Is the CCSD density matrix that of any state? Sulfine (H₂CSO) with C–H1 at 1.9 Å, (6e, 6o)

The model geometry is planar Cs, with these bond lengths in Å: C–S 1.62; S–O 1.49; C–H1 1.09; C–H2 1.09. Angles: O–S–C 115°, H1–C–S 117°, H2–C–S 123°. Dihedral: H1–C–S–O 180°. From there C–H1 is set to 1.9 Å, the pieces moving rigidly. H is the Coulomb Hamiltonian of 6 electrons in the 6 natural orbitals of a ¹A′ CASSCF/def2-SVP solution, with 13 inner orbitals (11 a′, 2 a″) kept full. This finite model is defined by its integrals in double precision, and its lower bounds say nothing about the continuum.

Orbitals (Cs labels; main atomic weights):
1 (a′): σ(C–H2); H2 1s 42%, C 2p 36%
2 (a″): mixed π; C 2p 51%, S 3p 26%
3 (a′): σ(C–H1); H1 1s 46%, C 2p 41%
4 (a′): σ*(C–H1); H1 1s 53%, C 2p 34%
5 (a″): π*(C–S, S–O); C 2p 47%, S 3p 39%
6 (a′): σ*(C–H2); H2 1s 55%, C 2p 27%

The determinant Φ with occupations |222000⟩ lies at −510.9560 hartree. E is H's lowest singlet eigenvalue, in millihartree (mEh) from there, and −E will be called the correlation energy. Which positivity conditions do the CCSD moments break, and does that take the CCSD energy below E?

Energy bounds are rounded outwards (lower ones down, upper ones up), and the Hartree–Fock, MP2, CCSD and CCSD(T) energies towards E. The bounds' gaps, and the percentages that follow, come from the printed numbers.

⟨H⟩ is linear in the one- and two-electron density matrices (the moments), so its minimum under conditions that every state obeys is a lower bound, here certified in interval arithmetic. The minimizing moments are called the optimum. With annihilators a, occupations n = a†a and their total N, ⟨B†B⟩ ≥ 0 for any linear combination B of monomials aa (D), a†a† (Q) or a†a (G). For aaa (T1) or a†aa (T2), the three-electron terms cancel in ⟨B†B + BB†⟩ ≥ 0. The moments are spin-invariant, and obey the sum rules ⟨X(N − 6)⟩ = ⟨XS_z⟩ = 0 for X = 1 or a†a.

Full CI (95 ¹A′ functions) gives a state Ψ with the leading weights |222000⟩ 0.848, |220200⟩ 0.070, |202020⟩ 0.053, |211110⟩ 0.011, |022002⟩ 0.0060, |200220⟩ 0.0051. Ψ proves E ≤ −111.339 and is numerically exact, so a lower bound's gap to that is its own slack. MP2, CCSD (iterated from the CISD amplitudes) and CCSD(T) are floating-point values for the same H, on the restricted Hartree–Fock solution that Φ relaxes to. Its HOMO–LUMO gap is 0.47 hartree. In mEh from Φ, it lies at −0.260, MP2 at −70.401, CCSD at −110.831 and CCSD(T) at −111.158.

The CCSD moments are symmetrized matrix elements between its left (Λ) and right states. They obey the sum rules and give its energy, but since the two states differ, squares need not be positive. Like the optima, they are uncertified. In this selection, n with no arrow counts both spins, and S is an orbital's spin.
rounded mean of | Ψ | CCSD | DQG+T1+T2 | DQG
n₁ | 1.979 | 1.980 | 1.979 | 1.975
n₂ | 1.868 | 1.868 | 1.867 | 1.856
n₃ | 1.835 | 1.835 | 1.834 | 1.831
n₄ | 0.165 | 0.166 | 0.166 | 0.173
n₅ | 0.132 | 0.133 | 0.133 | 0.142
n₆ | 0.020 | 0.019 | 0.020 | 0.023
a†₄↑a†₄↓a₃↓a₃↑ | −0.263 | −0.262 | −0.262 | −0.271
a†₅↑a†₅↓a₂↓a₂↑ | −0.233 | −0.233 | −0.233 | −0.244
a†₆↑a†₆↓a₁↓a₁↑ | −0.084 | −0.084 | −0.084 | −0.094
S₄·S₅ | −0.009 | −0.010 | −0.009 | −0.003
S₂·S₃ | −0.008 | −0.010 | −0.009 | −0.005

An eigenvalue is the least value of a condition's mean square over B with coefficients of norm 1. For the CCSD moments:
condition | eigenvalue | its operator B
D | −0.0010 | 0.70 a₅↓a₄↑ − 0.70 a₅↑a₄↓ + …
Q | −0.0010 | 0.70 a†₂↑a†₃↓ − 0.70 a†₂↓a†₃↑ + …
G | −0.0014 | 0.50 a†₂↑a₅↑ + 0.50 a†₂↓a₅↓ − 0.48 a†₃↑a₄↑ − 0.48 a†₃↓a₄↓ − 0.12 a†₄↑a₃↑ + …
T1 | −0.00005 | 0.63 a₅↓a₄↑a₃↑ − 0.44 a₅↑a₄↓a₃↑ − 0.37 a₆↑a₅↓a₁↑ + 0.27 a₄↓a₄↑a₂↑ + 0.22 a₆↓a₅↑a₁↑ + …
T2 | −0.0014 | 0.52 n₄↓a₃↑ + 0.52 n₄↑a₃↑ − 0.39 a†₃↓a₄↓a₄↑ − 0.34 n₃↓a₃↑ + 0.19 a†₅↓a₄↓a₂↑ + …

CCSD violates D, for example on orbitals 3 [σ(C–H1)] and 4 [σ*(C–H1)]. Take B₁ = a₃↓a₃↑ and B₂ = a₄↓a₄↑.
rounded mean of | Ψ | CCSD
B₁†B₁ = n₃↑n₃↓ | 0.91110 | 0.90994
B₂†B₂ = n₄↑n₄↓ | 0.07603 | 0.07533
B₁†B₂ = a†₃↑a†₃↓a₄↓a₄↑ | −0.26252 | −0.26228
In the last column the cross term's size exceeds the Cauchy–Schwarz limit √(0.90994×0.07533) = 0.26181. For B = 2B₁ + 7B₂, ⟨B†B⟩ = 4×0.90994 + 49×0.07533 − 28×0.26228 = −0.01291, against 0.01931 in Ψ.

CCSD violates Q, for example on orbitals 2 [mixed π] and 5 [π*(C–S, S–O)]. Take B₁ = a†₅↑a†₅↓ and B₂ = a†₂↑a†₂↓.
rounded mean of | Ψ | CCSD
B₁†B₁ = (1−n₅↑)(1−n₅↓) = 1 − n₅↑ − n₅↓ + n₅↑n₅↓ | 0.9267 | 0.9254
B₂†B₂ = (1−n₂↑)(1−n₂↓) = 1 − n₂↑ − n₂↓ + n₂↑n₂↓ | 0.0586 | 0.0580
B₁†B₂ = a₅↓a₅↑a†₂↑a†₂↓ = a†₂↑a†₂↓a₅↓a₅↑ | −0.2326 | −0.2326
In the last column the cross term's size exceeds the Cauchy–Schwarz limit √(0.9254×0.0580) = 0.2317. For B = B₁ + 4B₂, ⟨B†B⟩ = 0.9254 + 16×0.0580 − 8×0.2326 = −0.0074, against 0.0035 in Ψ.

CCSD violates G, for example on orbitals 2 [mixed π], 3 [σ(C–H1)], 4 [σ*(C–H1)] and 5 [π*(C–S, S–O)]. Take B₁ = a†₄↓a₂↓ and B₂ = a†₃↑a₅↑.
rounded mean of | Ψ | CCSD
B₁†B₁ = n₂↓(1−n₄↓) = n₂↓ − n₂↓n₄↓ | 0.86008 | 0.85485
B₂†B₂ = (1−n₃↑)n₅↑ = n₅↑ − n₃↑n₅↑ | 0.00852 | 0.00388
B₁†B₂ = a†₂↓a₄↓a†₃↑a₅↑ = a†₂↓a†₃↑a₅↑a₄↓ | −0.05407 | −0.05921
In the last column the cross term's size exceeds the Cauchy–Schwarz limit √(0.85485×0.00388) = 0.05759. For B = B₁ + 13B₂, ⟨B†B⟩ = 0.85485 + 169×0.00388 − 26×0.05921 = −0.02889, against 0.89414 in Ψ.

The lower bounds L are:
conditions | L | gap over −E | seconds
DQ | −331.826 | 198% | 0.02
DQG | −118.617 | 6.5% | 0.05
DQG+T1 | −113.028 | 1.5% | 0.08
DQG+T1+T2 | −111.713 | 0.34% | 0.4
Each comes with an identity ⟨H⟩ − L = a sum of squares, which holds for any moments that obey the sum rules. Split by condition, the certificates found give, in mEh:
certificate | moments | D | Q | G | T1 | T2 | rounding | ⟨H⟩ − L
DQ | Ψ | 104.728 | 115.758 | – | – | – | 0.001 | 220.487
DQ | CCSD | 103.703 | 117.292 | – | – | – | 0.000 | 220.995
DQG | Ψ | 0.822 | 1.255 | 5.199 | – | – | 0.002 | 7.278
DQG | CCSD | 0.643 | 1.218 | 5.925 | – | – | 0.000 | 7.786
DQG+T1 | Ψ | 0.145 | 0.173 | 0.821 | 0.549 | – | 0.001 | 1.689
DQG+T1 | CCSD | −0.071 | −0.155 | 1.801 | 0.623 | – | −0.001 | 2.197
DQG+T1+T2 | Ψ | 0.006 | 0.018 | 0.208 | 0.005 | 0.135 | 0.002 | 0.374
DQG+T1+T2 | CCSD | −0.010 | −0.071 | 0.739 | 0.010 | 0.215 | −0.001 | 0.882

CCSD is at least 0.508 mEh above E (about 0.46% of −E), although no state has its moments. CCSD(T) is at least 0.181 mEh above E (about 0.16% of −E). MP2 is at least 40.938 mEh above E (about 37% of −E).